Closed-form bounds for a benzenoid C₃₃H₁₉ radical of eight rings in the Hubbard model

The molecule is C₃₃H₁₉, with the SMILES [CH]1C=CC=C2C1=CC=C1C=CC3=CC4=CC5=CC=CC6=CC7=CC=CC=C7C(=C65)C4=CC3=C21. Its 33 carbons, numbered in that order, have one π orbital each, and the 40 bonds are 1–2–…–29, 30–31–32–33, 1–6, 5–33, 9–33, 12–32, 14–30, 16–29, 20–29, 22–27 and 28–30. The Hamiltonian is H = −t Σ hᵢⱼ + U Σ nᵢ↑nᵢ↓, where hᵢⱼ = Σσ (c†ᵢσ cⱼσ + h.c.) hops along a bond. Here t = 1 and U = 8, so energies are in units of t.

We bracket E₀, the lowest energy of this finite lattice model with 33 π electrons, from the bond graph and its spectrum. Working figures are rounded, while bounds come from interval arithmetic.

Bounds are rounded outwards (lower ones down, upper ones up), and working figures to the nearest. Gaps and percentages come from the printed bounds.

The graph is bipartite, with the 17 atoms 1, 3, 5, 7, 9, 11, 13, 15, 17, 19, 21, 23, 25, 27, 29, 30 and 32 on one sublattice and 16 on the other, so by Lieb's theorem the ground state has spin 1/2. Its adjacency matrix A has one zero eigenvalue, and the others are ±x, where y = x² solves y¹⁶ − 40y¹⁵ + 719y¹⁴ − … + 5128 = 0. So x = 2.6077, 2.4710, 2.1786, 2.0584, 1.8743, 1.6016, 1.5535, 1.4142, 1.3216, 1.2234, 1.0908, 1 (twice), 0.7550, 0.6569 and 0.4296. Dropping the repulsion gives E₀ ≥ −2Σx ≥ −46.474.

Langer and Mattis's bound splits H − 66 by spin, into two copies of Tσ + 2Σsᵢ(nᵢσ − ½), where Tσ is one spin's hopping and sᵢ = 2nᵢ,−σ − 1 = ±1 is conserved. With s the diagonal matrix of those signs, each is at least −½tr√(A² + 4 − 2(As + sA)). Changing sign on one sublattice reverses only the last term, so by concavity it can be dropped:
E₀ ≥ 66 − tr√(A² + 4) ≈ 66 − 2(3.2864 + 3.1790 + 2.9574 + 2.8700 + 2.7410 + 2.5622 + 2.5325 + 2.4495 + 2.3972 + 2.3445 + 2.2781 + 2×2.2361 + 2.1378 + 2.1051 + 2.0456) − 2 = −16.7170, and the certified bound is E₀ ≥ −16.717.

Counting closed walks avoids the eigenvalues. From tr A² = 80, Jensen's inequality gives E₀ ≥ 66 − 33√(80/33 + 4) ≥ −17.643. The graph has 40 bonds, 61 two-bond paths, 94 three-bond paths, 14 three-armed stars and eight 6-cycles, so tr A⁴ = 2×40 + 4×61 = 324 and tr A⁶ = 2×40 + 12×61 + 6×94 + 12×14 + 12×8 = 1640. The Gauss rule with these moments of y = x² has nodes at the roots of 1073y² − 7050y + 6556, 1.1213 and 5.4491, with weights 23.0648 and 9.9352. It can only overestimate √(y + 4), whose fourth derivative is negative, so E₀ ≥ −16.737, which recovers 98% of the 0.926 that Jensen lost.

For upper bounds, let the two spins fill the negative levels of −A with opposite staggered potentials ±Δ. At Δ = 3.7, with ω = √(x² + Δ²), each eigenvalue ±x contributes −x²/ω to the hopping energy and Δ/ω to the total staggered moment.

x | eigenvalues | ω | x²/ω | Δ/ω
2.6077 | 2 | 4.5266 | 1.5023 | 0.8174
2.4710 | 2 | 4.4493 | 1.3723 | 0.8316
2.1786 | 2 | 4.2938 | 1.1054 | 0.8617
2.0584 | 2 | 4.2340 | 1.0007 | 0.8739
1.8743 | 2 | 4.1476 | 0.8470 | 0.8921
1.6016 | 2 | 4.0318 | 0.6362 | 0.9177
1.5535 | 2 | 4.0129 | 0.6014 | 0.9220
1.4142 | 2 | 3.9611 | 0.5049 | 0.9341
1.3216 | 2 | 3.9289 | 0.4446 | 0.9417
1.2234 | 2 | 3.8970 | 0.3841 | 0.9494
1.0908 | 2 | 3.8574 | 0.3085 | 0.9592
1.0000 | 4 | 3.8328 | 0.2609 | 0.9654
0.7550 | 2 | 3.7762 | 0.1510 | 0.9798
0.6569 | 2 | 3.7579 | 0.1148 | 0.9846
0.4296 | 2 | 3.7249 | 0.0495 | 0.9933
0.0000 | 1 | 3.7000 | 0.0000 | 1.0000

The hopping energy is −19.0890, and the moment per atom is m = 0.92662. Each atom's double occupancy is (1 − mᵢ²)/4, and uneven moments only lower the total, so this spin-density wave's repulsion is at most 66(1 − m²) ≈ 9.3308, and E₀ ≤ −9.758. A self-consistent unrestricted determinant reaches −9.771, with |n↑ − n↓| = 0.94 (1, 2, 3, 4, 7, 8, 10, 11, 13, 15, 17, 18, 19, 21, 23, 24, 25, 26, 31) and 0.91 (5, 6, 9, 12, 14, 16, 20, 22, 27, 28, 29, 30, 32, 33) on the atoms in brackets.

A product of singlets puts the six-electron ground state on the hexagons {1, 2, 3, 4, 5, 6}, {9, 10, 11, 12, 32, 33}, {14, 15, 16, 28, 29, 30} and {22, 23, 24, 25, 26, 27} (at most −2.0481 each) and the two-electron one on 7–8, 18–19 and 20–21 (4 − √20 = −0.4721 each), and leaves one electron on each of atoms 13, 17 and 31. The other 13 bonds average to zero, so E₀ ≤ −9.608.

With the unrestricted determinant, −16.717 ≤ E₀ ≤ −9.771, a gap of 71% of that state's binding energy from separate atoms. Redoing the closed-form constructions at other U gives:

U | E₀ ≥ | ≤ spin-density wave | ≤ product of singlets | gap to the best of these
0.5 | −42.690 | −42.351 | −34.397 | 0.80%
1 | −39.322 | −38.231 | −31.089 | 2.9%
2 | −33.681 | −30.061 | −25.345 | 12%
4 | −25.640 | −18.300 | −17.160 | 40%
16 | −9.450 | −4.968 | −4.979 | 90%